Diamagnetism and the Landau bound combined

A particle in the plane has H = Π² + V, where Π = p − A and ħ = 2m = 1. The field curl A is B = 3r² + 2, and V = 4r⁴ − r²/2. Enclose its lowest energy E₀ over all angular momenta.

Bounds are rounded outwards (lower ones down, upper ones up). Gaps and percentages come from the rounded numbers as printed.

As [Π₁, Π₂] = iB, Π² − B is a square. By the diamagnetic inequality also Π² ≥ div W − W² for any radial field W, with div W = W′ + W/r. Mixing them in shares θ and 1 − θ gives H ≥ U = V + θB + (1 − θ)(div W − W²).

θ = 1 has U = 4r⁴ + 5r²/2 + 2, and so E₀ ≥ 2.

θ = 0 with W = 2r²/3 + 5r/3 has
  U = 4r⁴ − r²/2 + (−4r⁴/9 − 20r³/9 − 25r²/9 + 2r + 10/3) = 32r⁴/9 − 20r³/9 − 59r²/18 + 2r + 10/3
  U − 37/12 = 32r⁴/9 − 20r³/9 − 59r²/18 + 2r + 1/4 = (r − 5/6)²(32r²/9 + 100r/27 + 9/25) + 89r²/1350 + 34r/1215 ≥ 0
so E₀ ≥ 37/12 > 3.08.

θ = 1/2 with W = r² + 5r/2 has
  U = 4r⁴ − r²/2 + (1/2)(3r² + 2) + (1/2)(−r⁴ − 5r³ − 25r²/4 + 3r + 5) = 7r⁴/2 − 5r³/2 − 17r²/8 + 3r/2 + 7/2
  U − 1783/512 = 7r⁴/2 − 5r³/2 − 17r²/8 + 3r/2 + 9/512 = (r − 3/4)²(7r²/2 + 11r/4 + 1/32) ≥ 0
so E₀ ≥ 1783/512 > 3.48.

Upper bound. Take A azimuthal, of size 3r³/4 + r. Radial states see the potential 9r⁶/16 + 11r⁴/2 + r²/2. The state ψ = e^(−ar²/2) has ⟨rⁿ⁺²⟩/⟨rⁿ⟩ = (n + 2)/(2a), and kinetic energy a. So ⟨H⟩ = a + 27/(8a³) + 11/a² + 1/(2a), which has a minimum near a = 3.00, and a = 3 gives E₀ ≤ 3 + 1/8 + 11/9 + 1/6 = 325/72 < 4.52.

So 3.48 ≤ E₀ ≤ 4.52, a gap of 28% of ⟨Π²⟩ (3.73). Numerically (uncertified) E₀ ≈ 4.440. On the same scale the lower bounds 2.00, 3.08 and 3.48 miss it by 65%, 36% and 26%, and the upper by 2.1%.